Two-electron density-matrix bounds for CH₂N₂O₂ (SMILES C=N[N+](=O)[O-]) with its C–N1–N2–O1 dihedral at 60°, (8e, 8o)

The model geometry is Cs, with these bond lengths in Å: C–N1 1.25; N1–N2 1.38; N2–O1, N2–O2 1.20; C–H1 1.09; C–H2 1.08. Angles: N2–N1–C 127°, O1–N2–N1 116°, H1–C–N1 124°, H2–C–N1 118°. Dihedrals: O1–N2–N1–C −93°, N2–N1–C–H1 0°, H2–C–N1–N2 180°. From there the two halves turn rigidly about N1–N2, until the dihedral C–N1–N2–O1 is 60°. H is the Coulomb Hamiltonian of 8 electrons in the 8 natural orbitals of a singlet CASSCF/6-31G solution, with 15 inner orbitals kept full. This finite model is defined by its integrals in double precision, and its lower bounds say nothing about the continuum.

Orbitals (main atomic weights):
1: σ(C–H2); C 2p 41%, H2 1s 39%
2: σ(N1–N2); N1 2p 42%, N2 2p 34%
3: π(C–N1); N1 2p 56%, C 2p 43%
4: nonbonding; O2 2p 51%, O1 2p 48%
5: π*(N–O); N2 2p 36%, O2 2p 29%, O1 2p 28%
6: π*(C–N1); C 2p 53%, N1 2p 42%
7: σ*(N1–N2); N1 2p 35%, N2 2p 27%, N2 2s 15%
8: σ*(C–H2); H2 1s 53%, C 2p 24%

The determinant Φ with occupations |22220000⟩ lies at −297.2751 hartree. E is H's lowest singlet eigenvalue, in millihartree (mEh) from there, and −E will be called the correlation energy. How closely does each positivity condition bound E, and what does it forbid?

Energy bounds are rounded outwards (lower ones down, upper ones up). The gaps and percentages that follow come from the printed numbers, and are rounded down where marked ≥.

⟨H⟩ is linear in the one- and two-electron density matrices (the moments), so its minimum under conditions that every state obeys is a lower bound, here certified in interval arithmetic. The minimizing moments are called the optimum. With annihilators a, occupations n = a†a and their total N, ⟨B†B⟩ ≥ 0 for any linear combination B of monomials aa (D), a†a† (Q) or a†a (G). For aaa (T1) or a†aa (T2), the three-electron terms cancel in ⟨B†B + BB†⟩ ≥ 0. The moments are spin-invariant, and obey the sum rules ⟨X(N − 8)⟩ = ⟨XS_z⟩ = 0 for X = 1 or a†a. So the 8 electrons form 10 singlet and 18 triplet pairs, as do the 8 holes. The 1,108 distinct moments fill blocks of these sizes.
operators | size
D, Q, spin 0 | 36
D, Q, spin 1 | 28
G, spin 0 | 64
G, spin 1 | 64
T1, spin 1/2 | 168
T1, spin 3/2 | 56
T2, spin 1/2 | 512
T2, spin 3/2 | 224

H couples Φ by V = 192 mEh to a function with occupations |22202000⟩ that lies Δ = 622 above it, so those two alone reach about Δ/2 − √(V² + Δ²/4) = −54. Full CI (1,764 singlet functions) gives a state Ψ with the leading weights |22220000⟩ 0.863, |22202000⟩ 0.069, |22020200⟩ 0.035, |20220020⟩ 0.0091, |02220002⟩ 0.0059, |22002200⟩ 0.0031 and occupations 1.981, 1.974, 1.911, 1.848, 0.154, 0.088, 0.026, 0.018. Ψ proves E ≤ −137.7661 and is numerically exact, so a lower bound's gap to that is its own slack. Among cheaper upper bounds, CISD (153 functions) gives −126.5, CISDT (569 functions) gives −126.8 and CISDTQ (1,195 functions) gives −137.45.

In the ladder, Pauli caps each spin orbital at one electron. An eigenvalue is the least value of a condition's mean square over B with coefficients of norm 1, and the last column has those below −10⁻⁵ of the next two conditions, at each optimum.
conditions | E ≥ | gap | gap over −E | seconds | eigenvalues
D | −4934 | 4796.2339 | 3481% | 0.7 | Q −3.0, G −12
D+Pauli | −3031 | 2893.2339 | 2100% | 0.7 | Q −1.0, G −6.0
DQ | −926 | 788.2339 | 572% | 0.7 | G −3.0, T1 −0.50
DG | −149.72 | 11.9539 | 8.7% | 0.8 | Q −0.031, T1 −0.031
DQG | −147.14 | 9.3739 | 6.8% | 0.9 | T1 −0.0077, T2 −0.012
DQG+T1 | −139.87 | 2.1039 | 1.5% | 1.7 | T2 −0.0051
DQG+T2 | −137.9484 | 0.1823 | 0.13% | 21 | T1 −0.00001
DQG+T1+T2 | −137.9454 | 0.1793 | 0.13% | 22 | –

D alone lets orbital 1 [σ(C–H2)] hold 3.97 electrons, and Pauli closes 40% of the D gap.

The D+Pauli optimum violates Q, for example on orbitals 1 [σ(C–H2)] and 4 [nonbonding]. For B = a†₁↑a†₄↑, B†B = (1−n₁↑)(1−n₄↑) = 1 − n₁↑ − n₄↑ + n₁↑n₄↑ has the mean 0.001 in Ψ, but −0.968 in that optimum. In all, Q closes 73% of the D+Pauli gap. Imposing this inequality alone gives E ≥ −2936, or 4.5% of the gain from Q. All of Q on these 2 orbitals gives E ≥ −2542, or 23% of that gain.

The DQ optimum violates G, for example on orbitals 1 [σ(C–H2)], 2 [σ(N1–N2)], 7 [σ*(N1–N2)] and 8 [σ*(C–H2)]. Take B₁ = a†₂↑a₈↓ and B₂ = a†₇↑a₁↓.
rounded mean of | Ψ | DQ
B₁†B₁ = (1−n₂↑)n₈↓ = n₈↓ − n₂↑n₈↓ | 0.001 | −0.227
B₂†B₂ = n₁↓(1−n₇↑) = n₁↓ − n₁↓n₇↑ | 0.978 | −0.259
B₁†B₂ = a†₈↓a₂↑a†₇↑a₁↓ = a†₇↑a†₈↓a₂↑a₁↓ | 0.002 | −0.853
The last column's −0.259 for B₂ is already impossible, and the cross term makes it worse. For B = B₁ + B₂, ⟨B†B⟩ = −0.227 − 0.259 − 2×0.853 = −2.192, against 0.983 in Ψ. In all, G closes 99% of the DQ gap. Imposing this 2×2 block alone gives E ≥ −884, or 5.4% of the gain from G. All of G on these 4 orbitals gives E ≥ −786, or 18% of that gain.

The DG optimum violates Q, for example on orbitals 1 [σ(C–H2)], 3 [π(C–N1)] and 6 [π*(C–N1)]. Take B₁ = a†₆↑a†₆↓, B₂ = a†₃↑a†₃↓ and B₃ = a†₁↑a†₁↓.
rounded mean of | Ψ | DG
B₁†B₁ = (1−n₆↑)(1−n₆↓) = 1 − n₆↑ − n₆↓ + n₆↑n₆↓ | 0.951 | 0.949
B₂†B₂ = (1−n₃↑)(1−n₃↓) = 1 − n₃↑ − n₃↓ + n₃↑n₃↓ | 0.042 | 0.042
B₃†B₃ = (1−n₁↑)(1−n₁↓) = 1 − n₁↑ − n₁↓ + n₁↑n₁↓ | 0.008 | 0.010
B₁†B₂ = a₆↓a₆↑a†₃↑a†₃↓ = a†₃↑a†₃↓a₆↓a₆↑ | −0.193 | −0.196
B₁†B₃ = a₆↓a₆↑a†₁↑a†₁↓ = a†₁↑a†₁↓a₆↓a₆↑ | −0.014 | −0.047
B₂†B₃ = a₃↓a₃↑a†₁↑a†₁↓ = a†₁↑a†₁↓a₃↓a₃↑ | 0.003 | −0.003
For B = B₁ + 4B₂ + 3B₃, the last column gives ⟨B†B⟩ = 0.949 + 16×0.042 + 9×0.010 − 8×0.196 − 6×0.047 − 24×0.003 = −0.211, against 0.139 in Ψ. In all, Q closes 22% of the DG gap. Imposing this 3×3 block alone gives E ≥ −149.50, or 8.5% of the gain from Q. All of Q on these 3 orbitals gives E ≥ −149.46, or 10% of that gain.

The DQG optimum violates T1, for example on orbitals 3 [π(C–N1)], 4 [nonbonding] and 6 [π*(C–N1)]. For B = a₆↑a₄↑a₃↑ (braces are anticommutators), {B†, B} = n₃↑n₄↑n₆↑ + (1−n₃↑)(1−n₄↑)(1−n₆↑) = 1 − n₃↑ − n₄↑ − n₆↑ + n₃↑n₄↑ + n₃↑n₆↑ + n₄↑n₆↑ has the mean 0.001 in Ψ, but −0.002 in that optimum. In all, T1 closes 78% of the DQG gap. Imposing this inequality alone gives E ≥ −147.10, or 0.6% of the gain from T1. All of T1 on these 3 orbitals gives E ≥ −147.10, or 0.6% of that gain.

The DQG optimum violates T2, for example on orbitals 2 [σ(N1–N2)], 4 [nonbonding] and 7 [σ*(N1–N2)]. For B = a†₄↓a₇↑a₂↑, {B†, B} = n₂↑(1−n₄↓)n₇↑ + (1−n₂↑)n₄↓(1−n₇↑) = n₄↓ − n₂↑n₄↓ + n₂↑n₇↑ − n₄↓n₇↑ has the mean 0.001 in Ψ, but −0.002 in that optimum. In all, T2 closes 98% of the DQG gap. Imposing this inequality alone gives E ≥ −147.09, or 0.5% of the gain from T2. All of T2 on these 3 orbitals gives E ≥ −146.91, or 2.5% of that gain.

T2 closes 91% of the DQG+T1 gap. Its eigenvalue −0.0051 at that optimum belongs to B = 0.49 n₅↓a₄↑ + 0.49 n₅↑a₄↑ − 0.43 n₄↓a₄↑ − 0.38 a†₄↓a₅↓a₅↑ − 0.16 a†₆↑a₅↑a₄↑ + …

The optima's moments, here and above, are uncertified. In this selection, n with no arrow counts both spins.
rounded mean of | Ψ | DQG+T1+T2 | DQG+T1 | DQG | DQ
n₁ | 1.981 | 1.981 | 1.980 | 1.978 | 1.000
n₂ | 1.974 | 1.974 | 1.972 | 1.970 | 1.000
n₃ | 1.911 | 1.910 | 1.909 | 1.904 | 1.000
n₄ | 1.848 | 1.848 | 1.846 | 1.844 | 1.000
n₅ | 0.154 | 0.154 | 0.156 | 0.159 | 1.000
n₆ | 0.088 | 0.089 | 0.090 | 0.094 | 1.000
n₇ | 0.026 | 0.026 | 0.028 | 0.030 | 1.000
n₈ | 0.018 | 0.018 | 0.019 | 0.022 | 1.000
a†₅↑a†₅↓a₄↓a₄↑ | −0.261 | −0.261 | −0.262 | −0.263 | 0.002
a†₆↑a†₆↓a₃↓a₃↑ | −0.193 | −0.193 | −0.194 | −0.196 | 0.024
a†₇↑a†₇↓a₂↓a₂↑ | −0.101 | −0.101 | −0.103 | −0.109 | 0.055

So −137.9454 ≤ E ≤ −137.7661. CISD provably holds at least 126.5/147.14 ≥ 85.9% of the correlation energy by DQG, and 126.5/137.9454 ≥ 91.7% by DQG+T1+T2.